Casimir bounds for a Heisenberg magnet on the infinite honeycomb bilayer

Site i has spin sᵢ and spin vector Sᵢ (ħ = 1), for which its name also stands. Letters name the sites of a cell, subscripts give the cell's coordinates, and H is the sum of h over all translations. Enclose the ground-state energy per cell, e₀, for
  (a) h = 4a₀₀·b₀₀ + 4a₁₀·b₀₀ + 4a₀₁·b₀₀ + 4c₀₀·d₀₀ + 4c₁₀·d₀₀ + 4c₀₁·d₀₀ + 3a₀₀·c₀₀ + 3b₀₀·d₀₀, with all spins 5/2
  (b) h = 3a₀₀·b₀₀ + 3a₁₀·b₀₀ + 3a₀₁·b₀₀ + 3c₀₀·d₀₀ + 3c₁₀·d₀₀ + 3c₀₁·d₀₀ + 2a₀₀·c₀₀ + 2b₀₀·d₀₀, with all spins 3/2

(a) Giving each term its own lowest eigenvalue, e₀ ≥ −525/2. Larger blocks can do better, and the addition of angular momenta solves some of them. Translates of a term count as the same term.

If the spins of two groups of sites add up to p ≥ q, the scalar product of their spin vectors is at least −q(p + 1). Allowing stars (a site with some of its neighbours), write h as the sum of the left sides in
  2a₁₁·(b₁₀ + b₀₁ + b₁₁) ≥ −2·(5/2)·(17/2) = −85/2
  2a₁₁·(b₁₀ + b₀₁ + b₁₁ + c₁₁) ≥ −2·(5/2)·11 = −55
  c₁₁·(d₁₀ + d₀₁ + a₁₁ + d₁₁) ≥ −(5/2)·11 = −55/2
  3d₀₀·(b₀₀ + c₀₀ + c₁₀ + c₀₁) ≥ −3·(5/2)·11 = −165/2
The shared terms add up: 2 + 2 = 4 for a₀₁·b₀₀, a₁₀·b₀₀, a₀₀·b₀₀; 2 + 1 = 3 for a₀₀·c₀₀; 1 + 3 = 4 for c₀₁·d₀₀, c₁₀·d₀₀, c₀₀·d₀₀. So e₀ ≥ −415/2 = −207.5. Allowing bipartite blocks (two groups with every bond between them) gains nothing.

For an upper bound, take the state, repeated in every cell, with
  a₀₀ᶻ = d₀₀ᶻ = −5/2, b₀₀ᶻ = c₀₀ᶻ = 5/2
A bond between separate factors of the state gives ⟨Sᵢᶻ⟩⟨Sⱼᶻ⟩. This gives ⟨h⟩ = 4·(−5/2)·(5/2) + 4·(5/2)·(−5/2) + 4·(5/2)·(−5/2) + 4·(5/2)·(−5/2) + 4·(−5/2)·(5/2) + 4·(−5/2)·(5/2) + 3·(−5/2)·(5/2) + 3·(5/2)·(−5/2) = −375/2 = −187.5.

Hence −207.5 ≤ e₀ ≤ −187.5, a gap of 11% of the trial energy's depth below the spectrum's mean (at 0).

(b) Term by term, e₀ ≥ −165/2.

Allowing stars, write h as the sum of the left sides in
  2a₁₁·(b₁₀ + b₀₁ + b₁₁) ≥ −2·(3/2)·(11/2) = −33/2
  a₁₁·(b₁₀ + b₀₁ + b₁₁ + c₁₁) ≥ −(3/2)·7 = −21/2
  c₁₁·(d₁₀ + d₀₁ + a₁₁ + d₁₁) ≥ −21/2
  2d₀₀·(b₀₀ + c₀₀ + c₁₀ + c₀₁) ≥ −2·(3/2)·7 = −21
Here 2 + 1 = 3 for a₀₁·b₀₀, a₁₀·b₀₀, a₀₀·b₀₀; 1 + 1 = 2 for a₀₀·c₀₀; 1 + 2 = 3 for c₀₁·d₀₀, c₁₀·d₀₀, c₀₀·d₀₀. So e₀ ≥ −117/2 = −58.5. Allowing bipartite blocks gains nothing.

For an upper bound, take the state, repeated in every cell, with
  a₀₀ᶻ = d₀₀ᶻ = −3/2, b₀₀ᶻ = c₀₀ᶻ = 3/2
This gives ⟨h⟩ = 3·(−3/2)·(3/2) + 3·(3/2)·(−3/2) + 3·(3/2)·(−3/2) + 3·(3/2)·(−3/2) + 3·(−3/2)·(3/2) + 3·(−3/2)·(3/2) + 2·(−3/2)·(3/2) + 2·(3/2)·(−3/2) = −99/2 = −49.5.

Hence −58.5 ≤ e₀ ≤ −49.5, a gap of 18% of the trial energy's depth below the spectrum's mean (at 0).